Five spins coupled to two boson modes

X and Z are Pauli matrices, a string is a product of them, and a₁ and a₂ annihilate bosons. Enclose the lowest eigenvalue E₀ of
  (a) H = −Z₁Z₃ − 2Z₃Z₄ − 2X₁ − 4X₂ − 2X₃ − 4X₄ − X₅ + a₁†a₁ + (a₁ + a₁†)(Z₁ + 2Z₂ + Z₄ + Z₅) + 2a₂†a₂ + (a₂ + a₂†)(2Z₂ + Z₃ + 2Z₄)
  (b) H = −Z₁Z₃ + Z₃Z₄ − 4X₁ − 3X₂ − X₃ − X₄ − 3X₅ + a₁†a₁ + (a₁ + a₁†)(Z₁ + Z₂ + Z₄ + Z₅) + 4a₂†a₂ + (a₂ + a₂†)(2Z₂ − Z₃ + 2Z₄)
  (c) H = Z₁Z₃ − 2Z₃Z₄ − 2X₁ − X₂ − X₃ − 4X₄ − 3X₅ + a₁†a₁ + (a₁ + a₁†)(Z₁ + 2Z₂ + 2Z₄ + Z₅) + 4a₂†a₂ + (a₂ + a₂†)(Z₂ + 2Z₃ + Z₄)

Bounds are rounded outwards (lower ones down, upper ones up). Percentages come from the rounded numbers as printed.

(a) A mode of frequency ω that couples to a spin operator Q has ωa†a + (a + a†)Q = ω(a + Q/ω)†(a + Q/ω) − Q²/ω. The first term is nonnegative, and is dropped. Here Q²/ω is
  (Z₁ + 2Z₂ + Z₄ + Z₅)²/1 = 7 + 4Z₁Z₂ + 2Z₁Z₄ + 2Z₁Z₅ + 4Z₂Z₄ + 4Z₂Z₅ + 2Z₄Z₅, for a₁
  (2Z₂ + Z₃ + 2Z₄)²/2 = 9/2 + 2Z₂Z₃ + 4Z₂Z₄ + 2Z₃Z₄, for a₂
so H ≥ −23/2 + K, with K = −Z₁Z₃ − 4Z₃Z₄ − 2X₁ − 4X₂ − 2X₃ − 4X₄ − X₅ − 4Z₁Z₂ − 2Z₁Z₄ − 2Z₁Z₅ − 8Z₂Z₄ − 4Z₂Z₅ − 2Z₄Z₅ − 2Z₂Z₃. On any set of mutually anticommuting strings P, Σ⟨P⟩² ≤ 1, because the operator Σ⟨P⟩P has the mean Σ⟨P⟩² and squares to that same number. These inequalities can be added with weights. The weighted sets
  4 × {X₁, Z₁Z₂}
  1 × {Z₁Z₃, X₃}
  2 × {X₂, Z₂Z₃}
  2 × {X₄, Z₁Z₄}
  3 × {X₂, Z₂Z₄}
  5 × {X₄, Z₂Z₄}
  4 × {Z₃Z₄, X₃}
  2 × {X₅, Z₁Z₅}
  4 × {X₂, Z₂Z₅}
  2 × {X₄, Z₄Z₅}
add up to ⟨Z₁Z₃⟩² + 4⟨Z₃Z₄⟩² + 4⟨X₁⟩² + 9⟨X₂⟩² + 5⟨X₃⟩² + 9⟨X₄⟩² + 2⟨X₅⟩² + 4⟨Z₁Z₂⟩² + 2⟨Z₁Z₄⟩² + 2⟨Z₁Z₅⟩² + 8⟨Z₂Z₄⟩² + 4⟨Z₂Z₅⟩² + 2⟨Z₄Z₅⟩² + 2⟨Z₂Z₃⟩² ≤ 29. By Cauchy–Schwarz, with each squared coupling divided by its coefficient in that sum,
  ⟨K⟩² ≤ 29·(1 + 16/4 + 4/4 + 16/9 + 4/5 + 16/9 + 1/2 + 16/4 + 4/2 + 4/2 + 64/8 + 16/4 + 4/2 + 4/2) = 90973/90,
so E₀ ≥ −43.2933.

For an upper bound, give the spins (⟨Z⟩, ⟨X⟩) = (−0.96, 0.28), (−1, 0), (−0.96, 0.28), (−0.96, 0.28), (−1, 0), so that ⟨Q⟩ is −4.92 for a₁ and −4.88 for a₂. A coherent state with a = −⟨Q⟩/ω adds −⟨Q⟩²/ω, and ⟨H⟩ = −(−0.96)·(−0.96) − 2·(−0.96)·(−0.96) − 2·0.28 − 2·0.28 − 4·0.28 − 24.2064 − 0.5·23.8144 = −41.1184.

Hence −43.2933 ≤ E₀ ≤ −41.1184, a gap of 5.3% of the trial energy's depth below the mean over all spin states with no bosons (at 0).

(b) Here Q²/ω is
  (Z₁ + Z₂ + Z₄ + Z₅)²/1 = 4 + 2Z₁Z₂ + 2Z₁Z₄ + 2Z₁Z₅ + 2Z₂Z₄ + 2Z₂Z₅ + 2Z₄Z₅, for a₁
  (2Z₂ − Z₃ + 2Z₄)²/4 = 9/4 − Z₂Z₃ + 2Z₂Z₄ − Z₃Z₄, for a₂
so H ≥ −25/4 + K, with K = −Z₁Z₃ + 2Z₃Z₄ − 4X₁ − 3X₂ − X₃ − X₄ − 3X₅ − 2Z₁Z₂ − 2Z₁Z₄ − 2Z₁Z₅ − 4Z₂Z₄ − 2Z₂Z₅ − 2Z₄Z₅ + Z₂Z₃. The weighted sets
  4 × {X₁, Z₁Z₂}
  2 × {Z₁Z₃, X₁}
  2 × {X₂, Z₂Z₃}
  4 × {X₁, Z₁Z₄}
  7 × {X₂, Z₂Z₄}
  1 × {X₄, Z₂Z₄}
  3 × {Z₃Z₄, X₃}
  1 × {Z₃Z₄, X₄}
  2 × {X₁, Z₁Z₅}
  2 × {X₅, Z₁Z₅}
  4 × {X₅, Z₂Z₅}
  1 × {X₄, Z₄Z₅}
  3 × {X₅, Z₄Z₅}
add up to 2⟨Z₁Z₃⟩² + 4⟨Z₃Z₄⟩² + 12⟨X₁⟩² + 9⟨X₂⟩² + 3⟨X₃⟩² + 3⟨X₄⟩² + 9⟨X₅⟩² + 4⟨Z₁Z₂⟩² + 4⟨Z₁Z₄⟩² + 4⟨Z₁Z₅⟩² + 8⟨Z₂Z₄⟩² + 4⟨Z₂Z₅⟩² + 4⟨Z₄Z₅⟩² + 2⟨Z₂Z₃⟩² ≤ 36. By Cauchy–Schwarz,
  ⟨K⟩² ≤ 36·(1/2 + 4/4 + 16/12 + 9/9 + 1/3 + 1/3 + 9/9 + 4/4 + 4/4 + 4/4 + 16/8 + 4/4 + 4/4 + 1/2) = 468,
so E₀ ≥ −25/4 − 6√13 ≥ −27.8834.

For an upper bound, give the spins (⟨Z⟩, ⟨X⟩) = (−0.8, 0.6), (−0.96, 0.28), (0.96, 0.28), (−1, 0), (−0.96, 0.28), so that ⟨Q⟩ is −3.72 for a₁ and −4.88 for a₂. Then ⟨H⟩ = −(−0.8)·0.96 + 0.96·(−1) − 4·0.6 − 3·0.28 − 0.28 − 3·0.28 − 13.8384 − 0.25·23.8144 = −24.344.

Hence −27.8834 ≤ E₀ ≤ −24.344, a gap of 15% of the trial energy's depth below the mean over all spin states with no bosons (at 0).

(c) Here Q²/ω is
  (Z₁ + 2Z₂ + 2Z₄ + Z₅)²/1 = 10 + 4Z₁Z₂ + 4Z₁Z₄ + 2Z₁Z₅ + 8Z₂Z₄ + 4Z₂Z₅ + 4Z₄Z₅, for a₁
  (Z₂ + 2Z₃ + Z₄)²/4 = 3/2 + Z₂Z₃ + (1/2)Z₂Z₄ + Z₃Z₄, for a₂
so H ≥ −23/2 + K, with K = Z₁Z₃ − 3Z₃Z₄ − 2X₁ − X₂ − X₃ − 4X₄ − 3X₅ − 4Z₁Z₂ − 4Z₁Z₄ − 2Z₁Z₅ − (17/2)Z₂Z₄ − 4Z₂Z₅ − 4Z₄Z₅ − Z₂Z₃. The weighted sets
  4 × {X₁, Z₁Z₂}
  1 × {Z₁Z₃, X₁}
  1 × {X₂, Z₂Z₃}
  1 × {X₁, Z₁Z₄}
  3 × {X₄, Z₁Z₄}
  2 × {X₂, Z₂Z₄}
  7 × {X₄, Z₂Z₄}
  3 × {Z₃Z₄, X₃}
  2 × {X₅, Z₁Z₅}
  4 × {X₅, Z₂Z₅}
  1 × {X₄, Z₄Z₅}
  3 × {X₅, Z₄Z₅}
add up to ⟨Z₁Z₃⟩² + 3⟨Z₃Z₄⟩² + 6⟨X₁⟩² + 3⟨X₂⟩² + 3⟨X₃⟩² + 11⟨X₄⟩² + 9⟨X₅⟩² + 4⟨Z₁Z₂⟩² + 4⟨Z₁Z₄⟩² + 2⟨Z₁Z₅⟩² + 9⟨Z₂Z₄⟩² + 4⟨Z₂Z₅⟩² + 4⟨Z₄Z₅⟩² + ⟨Z₂Z₃⟩² ≤ 32. By Cauchy–Schwarz,
  ⟨K⟩² ≤ 32·(1 + 9/3 + 4/6 + 1/3 + 1/3 + 16/11 + 9/9 + 16/4 + 16/4 + 4/2 + (289/4)/9 + 16/4 + 16/4 + 1) = 110296/99,
so E₀ ≥ −44.8782.

For an upper bound, give the spins (⟨Z⟩, ⟨X⟩) = (−0.96, 0.28), (−1, 0), (−0.96, 0.28), (−0.96, 0.28), (−0.96, 0.28), so that ⟨Q⟩ is −5.84 for a₁ and −3.88 for a₂. Then ⟨H⟩ = (−0.96)·(−0.96) − 2·(−0.96)·(−0.96) − 2·0.28 − 0.28 − 4·0.28 − 3·0.28 − 34.1056 − 0.25·15.0544 = −41.5908.

Hence −44.8782 ≤ E₀ ≤ −41.5908, a gap of 7.9% of the trial energy's depth below the mean over all spin states with no bosons (at 0).